Glauber dynamics of the three-state Potts model on the three-leg tube

Every site of the three-leg tube (each site has 2 leg bonds and 2 rung bonds) has a colour a, b or c. A configuration's weight has a factor 1/2 per leg bond with equal colours and 5/6 per rung bond with equal colours. At rate 1 each site is redrawn given the rest. Bound the generator's least nonzero decay rate Δ, for all large periodic systems whose length is a multiple of 6 cells.

All bounds and ranges are rounded outwards (lower limits down, upper ones up). The percentage width comes from the printed bounds.

Dobrushin's bound. A one-site difference between two coupled copies heals at rate 1. It spreads to a neighbour no faster than its influence, the total variation by which it changes that neighbour's law. So Δ ≥ 1 − Σ influence. Throughout, outside neighbours are treated as independent, even if shared or adjacent, which only adds cases. A site's law, as one neighbour (the partner) changes, with one row for each value of its odds, up to symmetry:
other neighbours | odds a:b:c without the partner | odds if the partner is a, b, c | influence
leg bond:
leg a, rung bc | 3:5:5 | 3:10:10, 6:5:10, 6:10:5 | 5/21
leg a, rung bb | 18:25:36 | 9:25:36, 36:25:72, 18:25:18 | 1998/8113
leg a, rung ab | 5:10:12 | 5:20:24, 5:5:12, 5:10:6 | 20/77
leg a, rung aa | 25:72:72 | 25:144:144, 25:36:72, 25:72:36 | 36/133
rung bond:
leg ab, rung c | 3:3:5 | 5:6:10, 6:5:10, 18:18:25 | 85/1281
leg ab, rung a | 5:6:12 | 25:36:72, 5:5:12, 5:6:10 | 16/231
leg aa, rung b | 3:10:12 | 5:20:24, 9:25:36, 3:10:10 | 64/805
leg aa, rung a | 5:24:24 | 25:144:144, 5:20:24, 5:24:20 | 4/49
Here 1 − (2·36/133 + 2·4/49) gives Δ ≥ 275/931.

Pairs. Minus the generator is a sum H of projectors hₓ = 1 − (conditional average over site x), which commute unless adjacent, so H² ≥ H + Σ{h,h′} over bonds. Also {h,h′} ≥ −c(h + h′), with c the two sites' maximal correlation given the rest. The largest distinct values:
bond | their odds without each other | joint weights | c²
leg | 25:72:72, 25:72:72 | [[625,3600,3600], [3600,5184,10368], [3600,10368,5184]] | 1296/17689
rung | 5:24:24, 5:24:24 | [[125,720,720], [720,2880,3456], [720,3456,2880]] | 16/2401
So the largest c on each bond equals the largest influence, and this gains nothing on Dobrushin.

Clusters. A semidefinite program shares the products in H² among the connected sets of k sites, so that each set's Σb{h,h′} + Σah is ≥ 0 for every boundary. Then Δ ≥ 1 − Σa, summed over the sets that contain a site.
k | shapes | boundary cases | Δ ≥ (each a constant) | Δ ≥ (each a depends on the neighbours) | unknowns in the latter | seconds
2 | 2 | 342 | 0.295 | 0.368 | 108 | 0.5

Upper bound. Δ ≤ ⟨H²⟩/⟨H⟩ for any test function. Take Σεₓuₓ, with u = 1, 0, 0 on a, b, c and ε having phases in multiples of π/3 whose differences have mean cosine −1 on leg bonds and −1/2 on rung bonds (averaging over the pattern's symmetric images gives every such bond that mean). With dₓ = hₓuₓ, the ratio is 1 + 2Σ_bonds Re(ε*ε′)⟨dd′⟩/Σ_sites |ε|²⟨d²⟩. Each average lies between its extremes over all boundary conditions of a surrounding patch:
patch | ⟨d²⟩ | ⟨dd′⟩ leg | ⟨dd′⟩ rung | Δ ≤
8 sites (0.05 s) | 0.186 to 0.227 | 0.0345 to 0.0455 | 0.0094 to 0.0135 | 0.655
10 sites (0.09 s) | 0.191 to 0.216 | 0.0352 to 0.044 | 0.0097 to 0.0127 | 0.630
12 sites (0.3 s) | 0.194 to 0.208 | 0.036 to 0.0428 | 0.01 to 0.0118 | 0.606
Per cell, the last is 1 + (−6·0.036 − 3·0.01)/(3·0.208). So 0.368 ≤ Δ ≤ 0.606, a width of 39% of the upper bound.